A sum of squares for the transverse-field Ising model on a wheel with five spokes

Each site has a spin ½ with Pauli matrices X, Y, Z, and a string is a product of these. Enclose the lowest eigenvalue E₀ of
  (a) H = 3Z₁Z₂ + 3Z₁Z₅ − Z₁Z₆ + 3Z₂Z₃ − Z₂Z₆ + 3Z₃Z₄ − Z₃Z₆ + 3Z₄Z₅ − Z₄Z₆ − Z₅Z₆ − X₁ − X₂ − X₃ − X₄ − X₅ − 3X₆
  (b) H = −2Z₁Z₂ − 2Z₁Z₅ − Z₁Z₆ − 2Z₂Z₃ − Z₂Z₆ − 2Z₃Z₄ − Z₃Z₆ − 2Z₄Z₅ − Z₄Z₆ − Z₅Z₆ − X₁ − X₂ − X₃ − X₄ − X₅ − X₆

Bounds are rounded outwards (lower ones down, upper ones up). Unless stated otherwise, percentages come from the rounded numbers as printed.

(a) Giving each term its own lowest eigenvalue, E₀ ≥ −28. The aim is to write the energy as a constant plus squares A†A, whose means cannot be negative. H is unchanged by the site permutations (1 2 3 4 5) and (1 2)(3 5). Average the ground state over the group that these generate, and write ≃ between operators that then have equal means. Then H ≃ 15Z₁Z₂ − 5Z₁Z₆ − 5X₁ − 3X₆. In A†A, two strings with real coefficients leave a cross term only if they commute, and a relative factor i reverses that. Take
  A₁ = 4Z₁Z₂ + 2Z₂Z₆ + 3Z₃Z₄ + Z₃Z₆ + 3X₃ − 3iY₂Z₃ − 3iY₃Z₄ + 3Z₁Z₃ − Z₁Z₄
    A₁†A₁ = 67 + 22Z₁Z₆ + 24Z₁Z₂Z₃Z₄ + 20Z₁Z₂Z₃Z₆ + 24Z₁Z₂X₃ − 24Z₁X₂Z₃ + 28Z₂Z₃ − 8Z₂Z₄ + 12Z₂Z₃Z₄Z₆ + 12Z₂X₃Z₆ − 12X₂Z₃Z₆ − 4Z₁Z₂Z₄Z₆ + 6Z₄Z₆ − 18X₃ + 18Z₁Z₄ − 6Z₁Z₃ − 6X₃Z₄Z₆ − 2Z₁Z₃Z₄Z₆ − 18Y₂Y₃ + 12Z₃Z₄ − 24Z₁X₃Z₄ ≃ 67 + 28Z₁Z₆ + 24Z₁Z₂Z₃Z₄ + 32Z₁Z₂Z₃Z₆ + 24Z₁Z₂X₃ − 24Z₁X₂Z₃ + 40Z₁Z₂ + 4Z₁Z₃ − 6Z₁X₂Z₆ − 6Z₁Z₂Z₄Z₆ − 18X₁ − 18Y₁Y₂ − 24Z₁X₂Z₄
  A₂ = 9 + 4Z₁Z₂ + 8Z₁Z₅ − 2Z₁Z₆ − Z₅Z₆ − 5X₁ + 2iY₁Z₂ − iZ₁Y₅ − 2Z₁Z₃ + 2Z₂Z₅ − Z₃Z₅
    A₂†A₂ = 205 + 124Z₁Z₂ + 168Z₁Z₅ − 52Z₁Z₆ − 50Z₅Z₆ − 74X₁ − 52Z₁Z₃ + 100Z₂Z₅ − 50Z₃Z₅ − 20Z₂Z₆ − 16Z₁Z₂Z₅Z₆ − 20Z₂Z₃ − 16Z₁Z₂Z₃Z₅ + 12X₁Z₂Z₅ − 16X₅ − 8X₁Z₂Z₆ + 10Z₃Z₆ + 8Z₁Z₃Z₅Z₆ + 10X₁Z₅Z₆ + 2Z₁X₅Z₆ + 10Y₁Y₅ + 10X₁Z₃Z₅ − 8X₁Z₂Z₃ − 4Z₁Z₂X₅ + 2Z₁Z₃X₅ ≃ 205 + 272Z₁Z₂ − 112Z₁Z₆ − 90X₁ − 2Z₁Z₃ − 16Z₁Z₂Z₃Z₆ − 16Z₁Z₂Z₃Z₄ + 12Z₁X₂Z₃ + 4Z₁X₂Z₆ + 8Z₁Z₂Z₄Z₆ + 10Y₁Y₂ + 12Z₁X₂Z₄ − 12Z₁Z₂X₃
Let W = A₁†A₁ + 2A₂†A₂, and compare it with the energy term by term:
operator | coefficient in W | in 40H
Z₁Z₂ | 40 + 2·272 = 584 | 600
Z₁Z₆ | 28 + 2·(−112) = −196 | −200
X₁ | −18 + 2·(−90) = −198 | −200
X₆ | 0 | −120
Z₁Z₂Z₃Z₄ | 24 + 2·(−16) = −8 | 0
Z₁Z₂Z₃Z₆ | 32 + 2·(−16) = 0 | 0
Z₁Z₂X₃ | 24 + 2·(−12) = 0 | 0
Z₁X₂Z₃ | −24 + 2·12 = 0 | 0
Z₁Z₃ | 4 + 2·(−2) = 0 | 0
Z₁X₂Z₆ | −6 + 2·4 = 2 | 0
Z₁Z₂Z₄Z₆ | −6 + 2·8 = 10 | 0
Y₁Y₂ | −18 + 2·10 = 2 | 0
Z₁X₂Z₄ | −24 + 2·12 = 0 | 0
1 | 67 + 2·205 = 477 | 0
So 40H ≃ W − 477 + 16Z₁Z₂ − 4Z₁Z₆ − 2X₁ − 120X₆ + 8Z₁Z₂Z₃Z₄ − 2Z₁X₂Z₆ − 10Z₁Z₂Z₄Z₆ − 2Y₁Y₂. As ⟨W⟩ ≥ 0 and no string's mean exceeds 1 in size, E₀ ≥ (−477 − 16 − 4 − 2 − 120 − 8 − 2 − 10 − 2)/40 = −16.025.

For an upper bound, take these blocks side by side (unnormalized, with Z = 1 on ↑):
  |↑↑↑⟩ + |↑↑↓⟩ + 7|↓↑↑⟩ + 7|↓↑↓⟩ + |↓↓↑⟩ + |↓↓↓⟩ on sites 1, 5 and 6, with ⟨X₁⟩ = ⟨X₅⟩ = 14/51, ⟨Z₁⟩ = −49/51, ⟨Z₅⟩ = 49/51, ⟨X₆⟩ = 1, ⟨Z₆⟩ = ⟨Z₁Z₆⟩ = ⟨Z₅Z₆⟩ = 0, ⟨Z₁Z₅⟩ = −47/51
  |↑↑↑⟩ + 7|↑↑↓⟩ + 5|↑↓↑⟩ + 7|↑↓↓⟩ + 5|↓↑↓⟩ + |↓↓↓⟩ on sites 2, 3 and 4, with ⟨X₂⟩ = ⟨X₄⟩ = 14/25, ⟨Z₂⟩ = 49/75, ⟨X₃⟩ = 59/75, ⟨Z₃⟩ = 0, ⟨Z₄⟩ = −49/75, ⟨Z₂Z₃⟩ = ⟨Z₃Z₄⟩ = −8/25
A term's mean is the product of its parts' means in the blocks. This gives ⟨H⟩ = 3·(−49/51)·(49/75) + 3·(−47/51) + 3·(−8/25) + 3·(−8/25) + 3·(−49/75)·(49/51) − 14/51 − 14/25 − 59/75 − 14/25 − 14/51 − 3 = −1043/75 ≤ −13.9066.

Hence −16.025 ≤ E₀ ≤ −13.9066, a gap of 15% of the trial energy's depth below the spectrum's mean (at 0). Numerically (uncertified) E₀ ≈ −14.5301, so the lower bound has 71% of the slack. Of the unrounded lower bound's slack in the ground state, in shares rounded to add up, the squares in turn hold 27%, 12%, and the leftover terms 61%.

(b) Term by term, E₀ ≥ −21. Average as before. Then H ≃ −10Z₁Z₂ − 5Z₁Z₆ − 5X₁ − X₆. Take
  A₁ = 6X₁ + 6iY₁Z₂ + 3iZ₁Y₅ + iZ₁Y₆
    A₁†A₁ = 82 − 72Z₁Z₂ + 36Y₁Y₅ + 12Y₁Y₆ + 6Y₅Y₆ ≃ 82 − 72Z₁Z₂ + 36Y₁Y₂ + 18Y₁Y₆
  A₂ = 5Z₃Z₄ − 5Z₄Z₆ − iY₃Z₄ + iZ₄Y₆
    A₂†A₂ = 52 − 50Z₃Z₆ − 10X₃ − 10X₆ − 2Y₃Y₆ ≃ 52 − 50Z₁Z₆ − 10X₁ − 10X₆ − 2Y₁Y₆
  A₃ = 9Z₂ − 9Z₃ − 2iY₂ + 2iY₃
    A₃†A₃ = 170 − 162Z₂Z₃ − 36X₂ − 36X₃ − 8Y₂Y₃ ≃ 170 − 162Z₁Z₂ − 72X₁ − 8Y₁Y₂
Let W = A₁†A₁ + 9A₂†A₂ + 5A₃†A₃:
operator | in W | in 90H
Z₁Z₂ | −72 + 5·(−162) = −882 | −900
Z₁Z₆ | 9·(−50) = −450 | −450
X₁ | 9·(−10) + 5·(−72) = −450 | −450
X₆ | 9·(−10) = −90 | −90
Y₁Y₂ | 36 + 5·(−8) = −4 | 0
Y₁Y₆ | 18 + 9·(−2) = 0 | 0
1 | 82 + 9·52 + 5·170 = 1400 | 0
So 90H ≃ W − 1400 − 18Z₁Z₂ + 4Y₁Y₂. Thus E₀ ≥ (−1400 − 18 − 4)/90 = −79/5 = −15.8.

For an upper bound, take these blocks side by side:
  |↑↓↓⟩ + |↓↑↓⟩ + |↓↓↑⟩ + 7|↓↓↓⟩ on sites 1, 2 and 5, with ⟨X₁⟩ = ⟨X₂⟩ = ⟨X₅⟩ = 7/26, ⟨Z₁⟩ = ⟨Z₂⟩ = ⟨Z₅⟩ = −25/26, ⟨Z₁Z₂⟩ = ⟨Z₁Z₅⟩ = 12/13
  |↑↓↓⟩ + |↓↑↓⟩ + |↓↓↑⟩ + 7|↓↓↓⟩ on sites 3, 4 and 6, with ⟨X₃⟩ = ⟨X₄⟩ = ⟨X₆⟩ = 7/26, ⟨Z₃⟩ = ⟨Z₄⟩ = ⟨Z₆⟩ = −25/26, ⟨Z₃Z₄⟩ = ⟨Z₃Z₆⟩ = ⟨Z₄Z₆⟩ = 12/13
This gives ⟨H⟩ = −2·(12/13) − 2·(12/13) − (−25/26)·(−25/26) − 2·(−25/26)·(−25/26) − (−25/26)·(−25/26) − 2·(12/13) − 12/13 − 2·(−25/26)·(−25/26) − 12/13 − (−25/26)·(−25/26) − 7/26 − 7/26 − 7/26 − 7/26 − 7/26 − 7/26 ≤ −15.4718.

Hence −15.8 ≤ E₀ ≤ −15.4718, a gap of 2.1% of the trial energy's depth below the spectrum's mean (at 0). Numerically E₀ ≈ −15.6050, so the lower bound has 59% of the slack. The squares hold 69%, 1%, 3%, and the leftover terms 27%.